Ground-state bootstrap of a chain of quartic oscillators

On the whole of ℝ³, with ħ = 1, H = ½(p_x² + p_y² + p_z²) + V and
  V = 0.1(x⁴ + y⁴ + z⁴) + 3[(x − y)² + (y − z)²] − 0.5(x + y + z).
Bound the ground energy E₀ on both sides.

Bounds, including derived ones, are rounded outwards (lower ones down, upper ones up). Widths, growth factors and percentages come from the printed numbers, and keep two significant digits.

Expanded, V = 0.1x⁴ + 0.1y⁴ + 0.1z⁴ + 3x² − 6xy + 6y² − 6yz + 3z² − 0.5x − 0.5y − 0.5z. The ground state is invariant under (x, z) → (z, x). The partial derivatives of V are
  V_x = 0.4x³ + 6x − 6y − 0.5
  V_y = 0.4y³ − 6x + 12y − 6z − 0.5
  V_z = 0.4z³ − 6y + 6z − 0.5
Stationarity, ⟨[H, O]⟩ = 0, gives
  O = xp_x: ⟨p_x²⟩ = 0.4⟨x⁴⟩ + 6⟨x²⟩ − 6⟨xy⟩ − 0.5⟨x⟩
  O = yp_y: ⟨p_y²⟩ = 0.4⟨y⁴⟩ − 6⟨xy⟩ + 12⟨y²⟩ − 6⟨yz⟩ − 0.5⟨y⟩
  O = p_x: 0.4⟨x³⟩ + 6⟨x⟩ − 6⟨y⟩ − 0.5 = 0
  O = p_y: 0.4⟨y³⟩ − 6⟨x⟩ + 12⟨y⟩ − 6⟨z⟩ − 0.5 = 0
  O = xp_y − yp_x: −0.4⟨x³y⟩ + 0.4⟨xy³⟩ − 6⟨x²⟩ + 6⟨xy⟩ − 6⟨xz⟩ + 6⟨y²⟩ − 0.5⟨x⟩ + 0.5⟨y⟩ = 0
So E₀ = ⟨ε⟩, with ε = 0.3x⁴ + 0.3y⁴ + 0.3z⁴ + 6x² − 12xy + 12y² − 12yz + 6z² − 0.75x − 0.75y − 0.75z.

Every state has ⟨O†O⟩ ≥ 0, and the ground state also has ⟨O†[H, O]⟩ ≥ 0, as O cannot lower its energy. For O = ∂_x + W, with a polynomial W, these are ⟨P⟩ ≥ 0 and ⟨N⟩ ≥ 0, where
  P = xV_x + W² − W_x, N = ½V_xx − 2WV_x + 0.5|∇W|², and likewise in the other variables.

From above:
  O = ∂_x + 2.69x − 0.004y + 0.255z: N₁ = −2.152x⁴ + 0.0032x³y − 0.204x³z − 31.68x² + 32.328xy − 3.06xz − 0.048y² + 3.06yz + 2.69x − 0.004y + 0.255z + 6.6505705
  O = ∂_y − 0.004x + 3.64y − 0.004z: N₂ = 0.0032xy³ − 2.912y⁴ + 0.0032y³z − 0.048x² + 43.776xy − 0.096xz − 86.76y² + 43.776yz − 0.048z² − 0.004x + 3.64y − 0.004z + 12.624816
  O = ∂_z + 0.255x − 0.004y + 2.69z: N₃ = −0.204xz³ + 0.0032yz³ − 2.152z⁴ + 3.06xy − 3.06xz − 0.048y² + 32.328yz − 31.68z² + 0.255x − 0.004y + 2.69z + 6.6505705
  −ε − 0.21N₁ − 0.16N₂ − 0.21N₃ − 0.68V_x − 0.64V_y − 0.68V_z = 0.15192x⁴ − 0.000672x³y + 0.04284x³z − 0.000512xy³ + 0.04284xz³ + 0.16592y⁴ − 0.000512y³z − 0.000672yz³ + 0.15192z⁴ − 0.272x³ − 0.256y³ − 0.272z³ + 0.66048x² − 2.43564xy + 1.30056xz + 1.90176y² − 2.43564yz + 0.66048z² − 0.10781x + 0.64928y − 0.10781z − 3.81321017
This is −4.1 plus a sum of squares, whose exact Gram matrix has size 10.
Hence E₀ ≤ 4.1.

Give weight 1 to x, y and z and weight 2 to each momentum. Both conditions, for all O up to a total weight, and stationarity, for products of two such O, form a semidefinite program in the moments. Its least and greatest ⟨H⟩ bound E₀, and its duals are checked exactly. The width between the bounds is relative to the zero-point energy, E₀ − min V ≈ 4.10.

constraints | free moments | lower | upper | width | seconds
⟨V⟩ with position moments only | 21 | −1.2119 | none | — | 0.02
weight 2, without ⟨O†[H, O]⟩ ≥ 0 | 18 | 2.851 | none | — | 0.03
weight 2 (13 operators) | 28 | 2.851 | 3.01 | 0.039 | 0.06
weight 3 (32 operators) | 78 | 2.88353 | 2.88460 | 2.6×10⁻⁴ | 0.5
weight 4 (71 operators) | 149 | 2.8839528 | 2.883968 | 3.7×10⁻⁶ | 6
weight 5 (140 operators) | 297 | 2.88395398 | 2.88395399 | 2.4×10⁻⁹ | 74

Trial states give E₀ ≤ 3.313 (Hartree product) and E₀ ≤ 2.88395399 (24 oscillator states a variable). The bootstrap's upper bound passes the first at weight 2.

With constraints left out at weight 3, each bound's distance from the opposite end of the best interval, [2.88395398, 2.88395399], grows by the factor in brackets:

restriction | lower | upper
momenta appear in no product | 2.8826 (×3.2) | 2.943 (×91)
no O above weight 2 mixes variables | 2.8826 (×3.2) | 2.895 (×17)
⟨O†O⟩ only without momenta | 1.69 (×2800) | 2.896 (×19)
⟨O†O⟩ only to weight 2 | 2.851 (×78) | 2.971 (×130)
no O of weight 3 acts on x or z | 2.862 (×52) | 2.948 (×99)

The same constraints bound other means. The further columns are uncertified.

mean of | certified at weight 3 | a loose optimum at weight 2, without ⟨O†[H, O]⟩ ≥ 0 | Hartree product state
x | [0.84308, 0.84398] | 0.83 | 0.92
y | [0.84490, 0.84580] | 0.83 | 0.92
x² | [0.9870, 0.9884] | 0.97 | 1.03
y² | [0.9541, 0.9554] | 0.94 | 0.99
xy | [0.8380, 0.8393] | 0.82 | 0.85
xz | [0.7998, 0.8011] | 0.78 | 0.85
x⁴ | [1.8408, 1.8444] | 1.73 | 1.76
p_x² | [1.20904, 1.20979] | 1.18 | 1.34

The covariance of x and y is in [0.1241, 0.1270], so they are correlated. O = x − z − 0.06x² − 0.06xy + 0.06yz + 0.06z² − 0.01x³ + 0.01z³ has zero mean, ⟨O[H, O]⟩ ≤ 0.682 and ⟨O²⟩ ≥ 0.2564, so E₁ − E₀ ≤ 2.660 (diagonalization gives 0.995). A Gaussian with variances 0.19, 0.14 and 0.19, centred at (0.92, 0.92, 0.92), gives E₀ ≤ 3.316, above the best upper bound by 11% of the zero-point energy.